The three lowest ³Pᵉ levels of O⁶⁺, with the nucleus screened at κ = 0.03

Two electrons move in continuous space around a fixed nucleus of charge 8. In atomic units,
H = p₁²/2 + p₂²/2 − 8exp(−0.03r₁)/r₁ − 8exp(−0.03r₂)/r₂ + 1/r₁₂.
The ³Pᵉ sector has L = 1, even parity and antisymmetry in the positions of 1 and 2. It has no s orbitals, so its continuum starts at E∞, the screened 2p energy of O⁷⁺. Enclose its lowest levels E₁ ≤ E₂ ≤ E₃, relative to the binding energies Bₖ = E∞ − Eₖ, taking the bound on E₄ from a homotopy.

Bounds and the final ranges are rounded outwards (lower ends down, upper ends up), but Ritz values along the path to the nearest. Gaps, shortfalls and margins come from the printed numbers, unless stated otherwise.

The start. Dropping 1/r₁₂ leaves H(0), two electrons in −8exp(−0.03r)/r. Counting nodes in interval arithmetic gives −7.762233419 ≤ E∞ ≤ −7.762233418. Every other orbital with l ≥ 1 lies above −3.4, and twice that exceeds E∞, so below E∞ one electron stays in 2p. Screening raises a level by between 0 and 0.24:
orbital | Coulomb | screened ≥ | Coulomb + 0.24
2p | −8.0000 | −7.7623 | −7.7600
3p | −3.5556 | −3.3212 | −3.3156
4p | −2.0000 | −1.7701 | −1.7600
5p | −1.2800 | −1.0557 | −1.0400
6p | −0.8889 | −0.6712 | −0.6489
7p | −0.6531 | −0.4430 | −0.4131
8p | −0.5000 | −0.2982 | −0.2600
9p | −0.3951 | −0.2022 | −0.1551
Adding E∞, the lowest ³Pᵉ levels of H(0) are at least −15.525 (2p²), −11.084 (2p3p), −9.533 (2p4p), −8.818 (2p5p), −8.434 (2p6p), −8.206 (2p7p), −8.061 (2p8p) and −7.965 (2p9p).

The homotopy. H(t) = H(0) + t/r₁₂ increases with t, so a lower bound on a level holds for all later t. Each step picks a t at which level j is still under the known bound ρ on level j + 1, and bounds level j by Temple's inequality, Eⱼ ≥ ⟨H⟩ − σ²/(ρ − ⟨H⟩), for a function of 105 terms with variance σ². It starts from H(0)'s level 5, and rounds each bound down:
t | known | ⟨H(t)⟩ | σ² | new
1 | E₅ ≥ −8.434 | −8.5417 | 1.53e-5 | E₄ ≥ −8.542
So the index falls from 5 to 4, and that level's Ritz value at t = 1 is −8.542.

The lowest Ritz values along the path, in the homotopy's space of 105 terms:
t | E₁ | E₂ | E₃ | E₄
0 | −15.524 | −11.083 | −9.532 | −8.818
0.25 | −15.199 | −10.893 | −9.422 | −8.746
0.5 | −14.878 | −10.707 | −9.315 | −8.676
0.75 | −14.562 | −10.526 | −9.210 | −8.608
1 | −14.251 | −10.350 | −9.108 | −8.542

Temple and Lehmann. Take the bound on E₄ as ρ = −8.542. No level lies between E₃ and ρ, so (H − E₃)(H + 8.542) ≥ 0. Any ψ with ⟨H⟩ < −8.542 and variance σ² then gives E₃ ≥ ⟨H⟩ − σ²/(−8.542 − ⟨H⟩). Temple's bound uses the third Rayleigh–Ritz function, and Lehmann's the function that maximizes the right-hand side, among
ψ = AP(Ω) exp(−4r₁ − 2.3r₂) + AP(Ω − 2) exp(−6r₁ − 6r₂) − (1 ↔ 2),
where wⱼ = xⱼ + iyⱼ, A = w₁z₂ − z₁w₂, and each P(n) is any polynomial of degree n in r₁, r₂, r₁₂ (absent for n < 0). The table gives the Ritz upper bound, that function's variance, the two lower bounds, and the gap from Lehmann to Ritz.
Ω | terms | Ritz | σ² | Temple | Lehmann | gap/B₃ | seconds
1 | 4 | −5.1 | 26.3 | – | – | – | 0.06
2 | 11 | −8.884 | 1.67 | −13.8 | −10.4 | 1.1 | 0.1
3 | 23 | −9.091 | 0.159 | −9.39 | −9.130 | 0.029 | 0.4
4 | 42 | −9.1066 | 0.0150 | −9.134 | −9.1085 | 0.0014 | 0.7
5 | 69 | −9.107507 | 6.93e-4 | −9.1088 | −9.107586 | 5.9e-5 | 1
6 | 106 | −9.1075369 | 2.94e-5 | −9.107589 | −9.1075421 | 3.9e-6 | 3
7 | 154 | −9.10753780 | 1.04e-6 | −9.1075397 | −9.10753835 | 4.1e-7 | 5
Up to Ω = 1 the Ritz value exceeds −8.542, so no lower bound is given. At Ω = 3, by the unrounded values, Lehmann gives up about 0.014 in ⟨H⟩ to cut σ² from 0.159 to 0.0276. Interval arithmetic certifies −9.10753835 ≤ E₃ ≤ −9.10753780, and the upper bound gives the scale B₃ ≈ 1.345.

A certificate of 10 terms:
ψ = (1 − 1.8r₂ + 0.86r₂² − 0.018r₂r₁₂ − 0.43r₂³ + 0.17r₂⁴) A exp(−4r₁ − 2.3r₂) + (−0.14 − 1.1r₂ − 0.26r₁r₂ + 1.3r₂r₁₂) A exp(−6r₁ − 6r₂) − (1 ↔ 2)
has ⟨H⟩ ≈ −9.1032 and σ² ≈ 0.0124. Subtracting 0.0124/0.5612 gives E₃ ≥ −9.126, which is 0.014 B₃ short of the upper bound. Refitting without each term in turn, with unrounded coefficients, multiplies the shortfall by 4.5, 2.9, 1.5, 1.3, 1.6, 4.5, 1.1, 1.2, 1.0, 2.9.

What mattered for E₃. With the space at Ω = 6 restricted in one way at a time, the unrounded bounds lie this far from the unrounded Ritz value at Ω = 7, in units of B₃:
restriction | terms | Ritz above | Lehmann below
full space | 106 | 6.4e-7 | 3.2e-6
without exp(−6r₁ − 6r₂) | 84 | 4.7e-6 | 8.3e-5
no r₁₂ in P | 37 | 8.9e-4 | 0.014
even powers of r₁₂ in P | 64 | 3.0e-5 | 0.0044
P linear in r₁₂ | 64 | 8.1e-6 | 7.1e-4
P quadratic in r₁₂ | 83 | 7.9e-7 | 2.8e-5

Level 2. The lower bound on E₃, rounded down, now serves as ρ = −9.11, with
ψ = AP(Ω) exp(−4r₁ − 3r₂) + AP(Ω − 2) exp(−6r₁ − 6r₂) − (1 ↔ 2).
Ω | terms | Ritz | σ² | Temple | Lehmann | gap/B₂ | seconds
1 | 4 | −10.1 | 1.27 | −11.4 | −11.3 | 0.46 | 0.06
2 | 11 | −10.3418 | 0.113 | −10.434 | −10.361 | 0.0074 | 0.2
3 | 23 | −10.34942 | 0.00599 | −10.3543 | −10.35041 | 3.8e-4 | 0.3
4 | 42 | −10.349702 | 2.26e-4 | −10.34989 | −10.349798 | 3.7e-5 | 0.6
5 | 69 | −10.349707 | 2.19e-5 | −10.349725 | −10.349720 | 5.0e-6 | 1
6 | 106 | −10.34970746 | 2.34e-6 | −10.3497094 | −10.3497089 | 5.6e-7 | 2
At Ω = 2, by the unrounded values, Lehmann gives up about 0.0098 in ⟨H⟩ to cut σ² from 0.113 to 0.0353. So −10.3497089 ≤ E₂ ≤ −10.34970746, and the upper bound gives the scale B₂ ≈ 2.587.

A certificate of 9 terms:
ψ = (1 − 0.173r₁ + 0.311r₁₂ − 1.36r₂² − 0.377r₂r₁₂ − 0.104r₂⁴) A exp(−4r₁ − 3r₂) + (0.459 + 2.15r₂ − 0.207r₁₂²) A exp(−6r₁ − 6r₂) − (1 ↔ 2)
has ⟨H⟩ ≈ −10.34822 and σ² ≈ 0.00842. Subtracting 0.00842/1.23822 gives E₂ ≥ −10.3551, which is 0.0021 B₂ short of the upper bound. Refitted without each term in turn, the shortfall grows by factors of 28, 2.8, 5.0, 22, 5.1, 2.6, 7.1, 2.6, 1.1.

Uncertified moments of three trial functions for E₂, where a cusp is the mean logarithmic slope of ψ/A at contact:
function | Ritz, Ω = 2 | Lehmann, Ω = 2 | Ritz, Ω = 6
⟨r₁⟩ = ⟨r₂⟩ | 1.149 | 1.113 | 1.177
⟨r₁₂⟩ | 1.797 | 1.732 | 1.850
⟨1/r₁₂⟩ | 0.7107 | 0.7478 | 0.6960
cusp in r₁ (Kato's value: −4) | −4.209 | −4.034 | −4.000
cusp in r₁₂ (Kato's value: 0.25) | 0.135 | 0.168 | 0.246

Level 1. The lower bound on E₂, rounded down, now serves as ρ = −10.35, with
ψ = AP(Ω) exp(−4r₁ − 4r₂) + AP(Ω − 2) exp(−8.8r₁ − 8.8r₂) − (1 ↔ 2).
Ω | terms | Ritz | σ² | Temple | Lehmann | gap/B₁ | seconds
0 | 1 | −14.21 | 0.412 | −14.32 | −14.32 | 0.017 | 0.04
1 | 3 | −14.2491 | 0.0486 | −14.262 | −14.2569 | 0.0012 | 0.06
2 | 8 | −14.251285 | 0.00357 | −14.25221 | −14.25205 | 1.2e-4 | 0.2
3 | 16 | −14.251342 | 7.13e-4 | −14.25153 | −14.25149 | 2.3e-5 | 0.4
5 | 47 | −14.2513535 | 2.40e-5 | −14.2513597 | −14.2513575 | 6.2e-7 | 1
So −14.2513575 ≤ E₁ ≤ −14.2513535, and the upper bound gives the scale B₁ ≈ 6.489.

A certificate of 8 terms:
ψ = (1 + 0.184r₁₂ + 0.254r₂² − 0.131r₁r₂ + 0.228r₂r₁₂ − 0.116r₁₂² − 0.13r₂²r₁₂ + 0.0283r₁₂³) A exp(−4r₁ − 4r₂) − (1 ↔ 2)
has ⟨H⟩ ≈ −14.250838 and σ² ≈ 0.00322. Subtracting 0.00322/3.900838 gives E₁ ≥ −14.25167, which is 4.9e-5 B₁ short of the upper bound. Refitted without each term in turn, the shortfall grows by factors of 1100, 18, 12, 6.1, 3.9, 5.4, 2.5, 2.4.

Where the slack in E₁ is. By quadrature, each range of the larger distance holds these shares of the Ritz function's probability and variance:
max(r₁, r₂) | probability at Ω = 3 | σ² at Ω = 2 | σ² at Ω = 3
below 0.2 | < 0.1% | 1.8% | 1.1%
0.2 to 0.5 | 11.1% | 30.6% | 39.6%
0.5 to 1 | 65.2% | 40.7% | 42.2%
1 to 2 | 23.5% | 26.2% | 15.6%
above 2 | 0.2% | 0.7% | 1.5%

What the starting level buys:
start at t = 0 | steps in t | E₄ ≥ | margin over E₃'s upper bound, in B₃
E₄ ≥ −8.818 | none | −8.818 | 0.22
E₅ ≥ −8.434 | 1 | −8.542 | 0.42
E₆ ≥ −8.206 | 1, 1 | −8.542 | 0.42
E₇ ≥ −8.061 | 1, 1, 1 | −8.542 | 0.42
E₈ ≥ −7.965 | 0.86, 1, 1, 1 | −8.542 | 0.42

What follows. One unit of energy is about 27.211 eV, and the approximate values come from the lower ends. The last 2 columns show how far each lower bound falls short of the best upper one, divided by that level's scale.
k | Bₖ | ≈ Bₖ in eV | H(0) | Lehmann
1 | 6.4891200 to 6.4891241 | 177 | 0.20 | 6.2e-7
2 | 2.58747404 to 2.58747549 | 70.4 | 0.28 | 5.6e-7
3 | 1.34530438 to 1.34530494 | 36.6 | 0.32 | 4.1e-7
The fourth ³Pᵉ level is bound by at most 0.78.